Rydberg blockade on a 10-site fragment of the face-centred cubic lattice, at detuning Δ = 2

Among 10 atoms, the blockaded pairs are 1–3, 2–3, 2–6, 2–7, 2–8, 3–4, 3–7, 3–8, 3–9, 4–5, 4–8, 4–9, 5–9, 6–7, 7–8, 8–9, 8–10. No such pair may be doubly excited. In units of half the Rabi frequency, H = −Σ σˣᵢ − Δk on the allowed configurations, where k counts excited atoms and Δ = 2. Bound the lowest energy E₀.

Bounds, including those on Hψ/ψ, ⟨k⟩ and the cliques' levels, are rounded outwards (lower ones down, upper ones up). Widths come from the printed bounds.

Keeping the blockade only inside the cliques {1,3}, {2,6,7}, {4,5,9}, {8,10} enlarges the space, which can only lower the energy. Each clique is then a superatom whose drive grows as √size, with lowest level −(2 + √(4 + 4×3))/2 = −3 and −(2 + √(4 + 4×2))/2 > −2.733, so E₀ ≥ −2×3 − 2×2.733 = −11.466.

Off-diagonal elements are ≤ 0, so E₀ ≥ min Hψ/ψ for any ψ > 0 (Barta). The N(k) configurations with k excitations leave at most F(k) atoms free to be excited. Take ψ = 1ᵏ. Then Hψ/ψ (last column) is lowest for an excited set that leaves the most free:
k | N | such a set | its free atoms | F | −k − 2k − F ≥
0 | 1 | {} | {1…10} | 10 | −10
1 | 10 | {1} | {2,4…10} | 8 | −11
2 | 28 | {1,10} | {2,4,5,6,7,9} | 6 | −12
3 | 30 | {1,2,10} | {4,5,9} | 3 | −12
4 | 11 | {1,2,4,10} | {} | 0 | −12
So this ψ gives E₀ ≥ −12.00. From above, ψ = 1.6ᵏ weights the rows by N×2.56ᵏ ≈ 1, 25.6, 184, 503, 472. The unrounded weights give ⟨k⟩ ≥ 3.197, so E₀ ≤ −(2 + 2/1.6)⟨k⟩ ≤ −10.39.

Now let ψ be any function of k. Barta gives E₀ ≥ −11.95 if every ratio r(k) = ψ(k+1)/ψ(k) has F(k)r(k) ≤ 11.95 − 2k − k/r(k−1). Rounding each down:
  r(0) = 11.95/10 → 1.195
  r(1) = (11.95 − 2 − 1/1.195)/8 → 1.139
  r(2) = (11.95 − 4 − 2/1.139)/6 → 1.032
  r(3) = (11.95 − 6 − 3/1.032)/3 → 1.014
and finally 11.95 − 8 − 4/1.014 ≈ 0.0052 ≥ 0. This is a tridiagonal eigenproblem with squared off-diagonals (k+1)F(k) = 10, 16, 18, 12. Rayleigh's upper bound replaces F(k) by its mean (k+1)N(k+1)/N(k), giving 10, 2²×28/10 ≈ 11.2, 3²×30/28 ≈ 9.64, 4²×11/30 ≈ 5.87.

Or each excited atom brings its own factor:
atoms | neighbours | factor | true occupation ≈
1, 10 | 1: {3} | 1.69 | 0.82
5, 6 | 5: {4,9} | 1.22 | 0.31
2, 4, 7, 9 | 2: {3,6,7,8} | 0.93 | 0.22
3, 8 | 3: {1,2,4,7,8,9} | 0.91 | 0.02
Of the 80 configurations, none is worse than the first of these three:
  none excited, all free: −2×1.69 − 4×0.93 − 2×0.91 − 2×1.22 ≥ −11.360
  {1} excited, {2,4…10} free: −2 − 1/1.69 − 4×0.93 − 2×1.22 − 0.91 − 1.69 ≥ −11.352
  {1,10} excited, {2,4,5,6,7,9} free: −4 − 2/1.69 − 4×0.93 − 2×1.22 ≥ −11.344
So E₀ ≥ −11.360, against −12.00 with one factor.

Barta's and Rayleigh's bounds, each optimized separately, with parameters counted after symmetry and widths relative to the 2.8761 that driving provably gains below −8:
  ψ(k), from the two tridiagonal eigenvalues (4 parameters): [−11.9474, −10.4058], 54%
  a factor per excited atom (4 parameters): [−11.3384, −10.8623], 17%
  × a function of k (7 parameters): [−11.2285, −10.8625], 13%
  × a factor per free atom (9 parameters): [−10.9933, −10.8746], 4.1%
  × second-neighbour pair factors (12 parameters): [−10.9478, −10.8749], 2.5%
  eigenvector (all 80 configurations): [−10.8762, −10.8761]

Eigenvectors also give E₀ ≥ −10.0947 at Δ = 1.75 and −11.6821 at 2.25. By concavity in Δ, the ground state's ⟨k⟩ lies between 4(10.8761 − 10.0947) = 3.1256 and 4(11.6821 − 10.8761) = 3.224. So a measurement finds one of the 11 maximum independent sets with probability ≥ ⟨k⟩ − 3 ≥ 0.1256 (numerically 0.40).